Local energies for the Bose–Hubbard model on a pentagon

The bonds ⟨ij⟩ are 1–2, 1–5, 2–3, 3–4, 4–5. N bosons have H = −Σ t(bᵢ†bⱼ + bⱼ†bᵢ) + Σ U nᵢ(nᵢ − 1)/2. Enclose the lowest eigenvalue E₀ for
  (a) N = 3; t = 1; U = −2
  (b) N = 3; t = 3; U = 20
  (c) N = 3; t = 3; U = 8

Bounds are rounded outwards (lower ones down, upper ones up). Percentages come from the rounded numbers as printed.

(a) Use the symmetric wavefunction ψ of the N positions, labelled by the sites' occupations. A hop from a site with n bosons then carries a factor n. No off-diagonal element is positive, so by Perron–Frobenius some ground state is nonnegative and has every symmetry. Up to the site permutations (1 2 3 4 5) and (1 2)(3 5), the amplitudes (with their weights) are ψ₁ on 30000 (5), ψ₂ on 21000 (30), ψ₃ on 20100 (30), ψ₄ on 11100 (30), ψ₅ on 11010 (30). The weight w counts the configurations that share an amplitude, times N!/Π nᵢ!. H is symmetric for the squared norm Σ wψ², and ⟨H⟩ = Σ wψ(Hψ)/Σ wψ². On the amplitudes, H acts as
  (Hψ)₁ = −6ψ₁ − 6ψ₂
  (Hψ)₂ = −ψ₁ − 4ψ₂ − ψ₃ − 2ψ₄
  (Hψ)₃ = −ψ₂ − 3ψ₃ − 2ψ₄ − 2ψ₅
  (Hψ)₄ = −2ψ₂ − 2ψ₃ − 2ψ₅
  (Hψ)₅ = −2ψ₃ − 2ψ₄ − 2ψ₅
The row sums are −12, −8, −8, −6, −6, so E₀ ≥ −12 (Gershgorin).

For any positive ψ, the lowest level is a weighted average of the entry-by-entry ratios Hψ/ψ, as the overlap of ψ with that nonnegative ground state shows. So the least ratio is a lower bound (Barta), while ⟨H⟩ is an upper bound. ψ = (2, 1, 1, 1, 1) gives Hψ = (−18, −9, −8, −6, −6), with ratios −9, −9, −8, −6, −6. The least gives E₀ ≥ −9, and ⟨H⟩ = (−180 − 270 − 240 − 180 − 180)/(20 + 30 + 30 + 30 + 30) = −15/2 = −7.5.

ψ = (16, 6, 3, 3, 2) gives Hψ = (−132, −49, −25, −22, −16), with ratios of about −8.25, −8.17, −8.33, −7.33, −8. The least gives E₀ ≥ −25/3 ≥ −8.3334, and ⟨H⟩ = (−10560 − 8820 − 2250 − 1980 − 960)/(1280 + 1080 + 270 + 270 + 120) = −2457/302 ≤ −8.1357.

ψ = (61, 22, 11, 10, 7) gives Hψ = (−498, −180, −89, −80, −56), with ratios of about −8.16, −8.18, −8.09, −8, −8. The least gives E₀ ≥ −90/11 ≥ −8.1819, and ⟨H⟩ = (−151890 − 118800 − 29370 − 24000 − 11760)/(18605 + 14520 + 3630 + 3000 + 1470) ≤ −8.1460.

Hence −8.1819 ≤ E₀ ≤ −8.1460, a gap of 1.7% of the trial energy's depth below the best unsymmetrized configuration (at −6). Numerically (uncertified) E₀ ≈ −8.1470, so the lower bound has 97% of the slack.

(b) Now
  (Hψ)₁ = 60ψ₁ − 18ψ₂
  (Hψ)₂ = −3ψ₁ + 14ψ₂ − 3ψ₃ − 6ψ₄
  (Hψ)₃ = −3ψ₂ + 17ψ₃ − 6ψ₄ − 6ψ₅
  (Hψ)₄ = −6ψ₂ − 6ψ₃ − 6ψ₅
  (Hψ)₅ = −6ψ₃ − 6ψ₄ − 6ψ₅
The row sums are 42, 2, 2, −18, −18, so E₀ ≥ −18.

ψ = (1, 2, 2, 4, 5) gives Hψ = (24, −5, −26, −54, −66), with ratios 24, −2.5, −13, −13.5, −13.2. The least gives E₀ ≥ −27/2 = −13.5, and ⟨H⟩ = (120 − 300 − 1560 − 6480 − 9900)/(5 + 120 + 120 + 480 + 750) = −3624/295 ≤ −12.2847.

ψ = (1, 3, 5, 10, 13) gives Hψ = (6, −36, −62, −126, −168), with ratios of about 6, −12, −12.4, −12.6, −12.92. The least gives E₀ ≥ −168/13 ≥ −12.9231, and ⟨H⟩ = (30 − 3240 − 9300 − 37800 − 65520)/(5 + 270 + 750 + 3000 + 5070) ≤ −12.7355.

ψ = (2, 7, 12, 24, 32) gives Hψ = (−6, −88, −153, −306, −408), with ratios of about −3, −12.57, −12.75, −12.75, −12.75. The least gives E₀ ≥ −51/4 = −12.75, and ⟨H⟩ = (−60 − 18480 − 55080 − 220320 − 391680)/(20 + 1470 + 4320 + 17280 + 30720) ≤ −12.7414.

Hence −12.75 ≤ E₀ ≤ −12.7414, a gap of 0.067% of the trial energy's depth below the best unsymmetrized configuration (at 0). Numerically E₀ ≈ −12.74207, so the lower bound has 92% of the slack.

(c) Now
  (Hψ)₁ = 24ψ₁ − 18ψ₂
  (Hψ)₂ = −3ψ₁ + 2ψ₂ − 3ψ₃ − 6ψ₄
  (Hψ)₃ = −3ψ₂ + 5ψ₃ − 6ψ₄ − 6ψ₅
  (Hψ)₄ = −6ψ₂ − 6ψ₃ − 6ψ₅
  (Hψ)₅ = −6ψ₃ − 6ψ₄ − 6ψ₅
The row sums are 6, −10, −10, −18, −18, so E₀ ≥ −18.

ψ = (2, 3, 4, 5, 6) gives Hψ = (−6, −42, −55, −78, −90), with ratios −3, −14, −13.75, −15.6, −15. The least gives E₀ ≥ −78/5 = −15.6, and ⟨H⟩ = (−60 − 3780 − 6600 − 11700 − 16200)/(20 + 270 + 480 + 750 + 1080) = −1917/130 ≤ −14.7461.

ψ = (4, 7, 9, 12, 14) gives Hψ = (−30, −97, −132, −180, −210), with ratios of about −7.5, −13.86, −14.67, −15, −15. The least gives E₀ ≥ −15, and ⟨H⟩ = (−600 − 20370 − 35640 − 64800 − 88200)/(80 + 1470 + 2430 + 4320 + 5880) ≤ −14.7820.

ψ = (11, 23, 32, 43, 51) gives Hψ = (−150, −341, −473, −636, −756), with ratios of about −13.64, −14.83, −14.78, −14.79, −14.82. The least gives E₀ ≥ −341/23 ≥ −14.8261, and ⟨H⟩ = (−8250 − 235290 − 454080 − 820440 − 1156680)/(605 + 15870 + 30720 + 55470 + 78030) ≤ −14.8025.

Hence −14.8261 ≤ E₀ ≤ −14.8025, a gap of 0.16% of the trial energy's depth below the best unsymmetrized configuration (at 0). Numerically E₀ ≈ −14.8027, so the lower bound has over 99% of the slack.